Certifying the spin gap of a seven-site cluster with 10 bonds in the Hubbard model

The seven sites have one orbital each, and the 10 bonds are 1–2–…–7, 1–5, 1–6, 3–6 and 4–6. The Hamiltonian is H = −t Σ hᵢⱼ + U Σ nᵢ↑nᵢ↓, where hᵢⱼ = Σσ (c†ᵢσ cⱼσ + h.c.) hops along a bond. Here t = 1 and U = 8, so energies are in units of t.

For seven electrons in this finite lattice model, E(S) is the lowest energy with total spin S. Which spin lies lowest, and by how much?

Bounds are rounded outwards (lower ones down, upper ones up, after a tiny safety margin that can shift even round values). Gaps and percentages come from the rounded numbers.

The one-electron levels are −3.205, −0.809, −0.618, −0.306, 1.176, 1.618 and 2.144, so seven free electrons leave an open shell, with one in the orbital at −0.306. Site by site, the frontier orbital is (0.02, 0.15, 0.02, −0.38, −0.38, 0.24, 0.79) at −0.306. The odd ring on sites 3, 4 and 6 puts the graph outside Lieb's theorem.

S | multiplets | free electrons | E(S) ≤ (numerical eigenvector)
1/2 | 784 | −9.57 | −2.523
3/2 | 392 | −7.78 | −2.140
5/2 | 48 | −5.35 | −1.509
7/2 | 1 | 0.00 | 0.001

The trial states suggest Δ = E(3/2) − E(1/2) ≈ 0.383, but a positive lower bound on Δ needs a lower bound on E(3/2) above −2.523. We minimize ⟨H⟩ over moments for which ⟨A†B⟩ is a positive semidefinite matrix, and verify the dual solution in interval arithmetic. The sector enters as ⟨A†Z⟩ = 0 for Z = Σnᵢ − 7 and the total Sᶻ − S and S⁺, which annihilate a multiplet's top state. Operators that lead to an impossible sector are set to annihilate the state. Moments are averaged over the symmetry (1↔3, 4↔5). Rung 0 draws A and B from 1, cᵢσ, nᵢ, nᵢ↑nᵢ↓, cᵢ↑cᵢ↓ and the spins Sᵢ, and each later rung adds a family, all together with adjoints, spin-rotated images and i ↔ j.

rung | added | moments | seconds | E(1/2) ≥ | E(3/2) ≥ | Δ ≥ | Δ ≤
0 | – | 178 and 178 | 0.09 | −9.297 | −7.618 | −5.095 | 7.157
1 | nᵢ↓cᵢ↑ on the 7 sites | 252 and 252 | 0.1 | −3.708 | −3.086 | −0.563 | 1.568
2 | Sᶻᵢcⱼ↑ + S⁻ᵢcⱼ↓ on the 10 bonds | 639 and 639 | 0.5 | −2.864 | −2.440 | 0.083 | 0.724
3 | Sᶻᵢcₖ↑ + S⁻ᵢcₖ↓ on the 10 pairs i, k two bonds apart | 1311 and 1311 | 2.7 | −2.719 | −2.328 | 0.195 | 0.579
4 | Sᵢ×Sⱼ on the 10 bonds | 1361 and 1361 | 3.3 | −2.719 | −2.327 | 0.196 | 0.579
5 | nᵢcⱼ↑ on the 10 bonds | 2065 and 2065 | 14 | −2.706 | −2.307 | 0.216 | 0.566
6 | c†c and cc on all 21 pairs (the D, Q and G conditions) | 2752 and 2752 | 23 | −2.686 | −2.263 | 0.260 | 0.546
7 | three-site density matrices, ρ ⪰ 0 on the 17 connected triples | 3522 and 3522 | 47 | −2.676 | −2.232 | 0.291 | 0.536

Rung 2 is the first to prove Δ > 0, and the last bracket is 64% as wide as the expected gap. For the other spins, rung 1 without the condition on S⁺ gives E(S) ≥ −1.924 for all S ≥ 5/2. So the ground state is a doublet, and these bounds put every other spin at least 0.291 higher. Here the sectors are small enough for verified Cholesky factorizations of H − E. With the numerical eigenvectors they give −2.5238 ≤ E(1/2) ≤ −2.5237 and −2.1402 ≤ E(3/2) ≤ −2.1401, so 0.3835 ≤ Δ ≤ 0.3837. The differences of each rung's two lower bounds, 0.622, 0.424, 0.391, 0.392, 0.399, 0.423 and 0.444 from rung 1 on, are only estimates. At rung 5, a rotation-invariant mixture with only ⟨S²⟩ ≥ 15/4 has 939 moments and gives E(3/2) ≥ −2.487, a loss of 0.180. Keeping Sᶻ = 3/2 but dropping the condition on S⁺ gives −2.310, a loss of 0.003.

Some uncertified moments at rung 7, beside the symmetry-averaged trial states', are:

moment | S = 1/2, optimum | S = 1/2, trial | S = 3/2, optimum | S = 3/2, trial
⟨Sᶻ₁⟩ | 0.069 | 0.253 | 0.174 | 0.199
⟨Sᶻ₂⟩ | 0.047 | −0.145 | 0.178 | −0.001
⟨Sᶻ₄⟩ | 0.095 | 0.016 | 0.301 | 0.447
⟨Sᶻ₆⟩ | −0.088 | −0.136 | −0.055 | −0.218
⟨Sᶻ₇⟩ | 0.214 | 0.242 | 0.428 | 0.428
⟨h₁₂⟩ | 0.615 | 0.609 | 0.505 | 0.581
⟨h₁₅⟩ | 0.559 | 0.304 | 0.356 | 0.190
⟨h₁₆⟩ | 0.373 | 0.413 | 0.490 | 0.463
⟨h₄₅⟩ | 0.517 | 0.800 | 0.292 | 0.043
⟨h₄₆⟩ | 0.344 | 0.231 | 0.372 | 0.467
⟨h₆₇⟩ | 0.740 | 0.748 | 0.452 | 0.548
electrons per orbital at −0.809 | 1.330 | 1.338 | 1.222 | 1.292
electrons per orbital at −0.618 | 1.239 | 1.030 | 1.153 | 1.086
electrons per orbital at −0.306 | 1.187 | 1.261 | 1.064 | 1.019
electrons per orbital at 1.176 | 0.622 | 0.728 | 0.761 | 0.674
electrons per orbital at 1.618 | 0.510 | 0.556 | 0.722 | 0.910

For other values of U the first rungs give these lower bounds on Δ.

U | E(1/2) ≤ | E(3/2) ≤ | difference | rung 1 | rung 2 | rung 3 | rung 4 | rung 5
−8 | −28.620 | −21.922 | 6.698 | 5.801 | 6.043 | 6.176 | 6.176 | 6.317
−2 | −13.375 | −10.901 | 2.474 | 2.146 | 2.238 | 2.297 | 2.297 | 2.368
1 | −7.980 | −6.412 | 1.568 | 1.333 | 1.456 | 1.498 | 1.498 | 1.519
2 | −6.591 | −5.262 | 1.329 | 0.751 | 1.034 | 1.115 | 1.115 | 1.150
4 | −4.460 | −3.652 | 0.808 | −0.155 | 0.378 | 0.492 | 0.492 | 0.531
16 | −1.351 | −1.129 | 0.222 | −0.385 | 0.081 | 0.145 | 0.149 | 0.155